Two qubits with XY exchange, and two modes with transverse and bond coupling

With Pauli matrices X, Y, Z and untruncated oscillators a and b, in units of a's quantum,
H = 0.5(Z₁ + Z₂) − 0.25(X₁X₂ + Y₁Y₂) + a†a + 2b†b + (0.5X₁ + 0.25X₂)(a + a†) + 0.25(X₁X₂ + Y₁Y₂)(b + b†).
Bound the ground energy E from below, by sums of squares and by constraints on the ground state's moments.

Bounds are rounded outwards (lower ones down, upper ones up). Gaps and percentages come from the printed numbers, unless stated otherwise.

H is real and commutes with Z₁Z₂(−1)^(a†a). A Ritz state with up to 8 quanta gives E ≤ −1.26728870, which is S ≈ 0.267 below the uncoupled level at −1.000. Dropping the squares A†A with A = 0.5X₁ + 0.25X₂ + a and 2A†A with A = 0.125(X₁X₂ + Y₁Y₂) + b leaves −0.375 + 0.5(Z₁ + Z₂) − 0.5X₁X₂ − 0.25Y₁Y₂ + 0.0625Z₁Z₂, so E ≥ −1.3433, a gap of 0.28 S.

Any other squares A†A may be dropped too, if what remains acts on the qubits alone. Letting A combine a, a†, b, b† and qubit operators of the same symmetry gives −1.2815, closing 81% of that gap. Further terms in A, the best pair first, with the runners-up in brackets:
iZ₁Y₂b and iZ₁Y₂b†: −1.2746, 90% closed (in their place, the pair with iZ₁Y₂a would reach about −1.2746 and that with iY₁Z₂b −1.2764).
X₁X₂a and X₁X₂a†: −1.2707, 96% closed (in their place, the pair with Z₁Z₂a would reach about −1.2715 and that with Z₁a −1.2717).
X₁Z₂b and X₁Z₂b†: −1.2686, 98% closed (in their place, the pair with iY₁b would reach about −1.2690 and that with iY₁X₂a −1.2690).
Z₁Z₂a and Z₁Z₂a†: −1.26764, 99.5% closed (in their place, the pair with Z₁a would reach about −1.26765 and that with iY₁X₂a −1.26765).

Allowing every A that is linear in the oscillators is the same as minimizing ⟨H⟩ over moments of degree 2 with all ⟨A†A⟩ ≥ 0, and gives −1.26739. An eigenstate also has ⟨[H, O]⟩ = 0, which that optimum violates. Of the most violated cases, these four gain most, with shares from unrounded bounds:
[H, X₁X₂b²] = −0.5b + 0.5Z₁Z₂b − 4X₁X₂b² + i(X₁Y₂b² + Y₁X₂b²) has the mean 0.0070. Imposed alone, it closes 3.2% of what is left.
[H, X₁Z₂a] = −0.5Z₂ − 0.25iX₁Y₂ + 0.5iY₂a − X₁Z₂a + iY₁Z₂a − 0.5i(Y₂ab + Y₂b†a) − 0.5i(X₁Y₂a² + X₁Y₂a†a) has the mean −0.0018. Imposed alone, it closes 1.6% of what is left.
[H, X₁X₂a²] = −0.5X₁a − X₂a − 2X₁X₂a² + i(X₁Y₂a² + Y₁X₂a²) has the mean 0.0031. Imposed alone, it closes 1.1% of what is left.
[H, X₁X₂b] = −0.25 + 0.25Z₁Z₂ − 2X₁X₂b + i(X₁Y₂b + Y₁X₂b) has the mean 0.0017. Imposed alone, it closes under 1% of what is left.
A ground state has ⟨O†[H, O]⟩ ≥ 0 as well, since O cannot lower its energy. The cases that limit the fourth moments are
O = a²: ⟨X₁a†²a + 0.5X₂a†²a + 2a†²a²⟩ ≤ 0.
O = ab: ⟨0.5X₁a†b†b + 0.25X₂a†b†b + 0.25(X₁X₂a†b†a + Y₁Y₂a†b†a) + 3a†b†ab⟩ ≤ 0.
O = b²: ⟨0.5(X₁X₂b†²b + Y₁Y₂b†²b) + 4b†²b²⟩ ≤ 0.

In the table O runs over the products whose commutator fits the degree, and ⟨Oᵢ†[H, Oⱼ]⟩ is a positive matrix. A row keeps the bound from a subset of its constraints if that came out higher.
constraints | moments | lower bound | gap/S | time
degree 2: squares | 65 | −1.26739 | 3.8e-4 | 20 ms
and [H, O] | 65 | −1.267356 | 2.5e-4 | 20 ms
and O†[H, O] | 65 | −1.267356 | 2.5e-4 | 40 ms
degree 4: squares alone | 291 | −1.26739 | 3.8e-4 | 0.2 s
and O†[H, O] for O = a², ab, b² | 291 | −1.2672901 | 5.2e-6 | 0.2 s
and [H, O] | 291 | −1.26728938 | 2.5e-6 | 0.2 s
and O†[H, O] | 291 | −1.26728938* | 2.5e-6 | 0.9 s
*Proved, but the solver was too inaccurate to tell whether these constraints give more.
Squares of degree 4 alone gain nothing, as their quartic terms cannot cancel. The solver's residuals are bounded with the ground state's ‖aᵏψ‖ ≤ 0.75ᵏ and ‖bᵏψ‖ ≤ 0.25ᵏ, which follow from taking those powers for O. Maximizing ⟨H⟩ under the last row's constraints gives E ≤ −1.2672883 with no trial state.

With ⟨H⟩ held below the Ritz bound, the sixth row encloses these moments of the equal mixture of ground states:
moment | first row's optimum (uncertified) | proved
⟨Z₁⟩ | −0.727 | [−0.7269, −0.7268]
⟨Z₂⟩ | −0.826 | [−0.8265, −0.8264]
⟨X₁X₂⟩ | 0.378 | [0.3781, 0.3782]
⟨Y₁Y₂⟩ | −0.012 | [−0.0120, −0.0119]
⟨X₁a⟩ | −0.468 | [−0.4678, −0.4677]
⟨X₂a⟩ | −0.391 | [−0.3906, −0.3905]
⟨X₁X₂b⟩ | −0.042 | [−0.0412, −0.0410]
⟨Y₁Y₂b⟩ | −0.018 | [−0.0178, −0.0177]
⟨a²⟩ | 0.332 | [0.3314, 0.3315]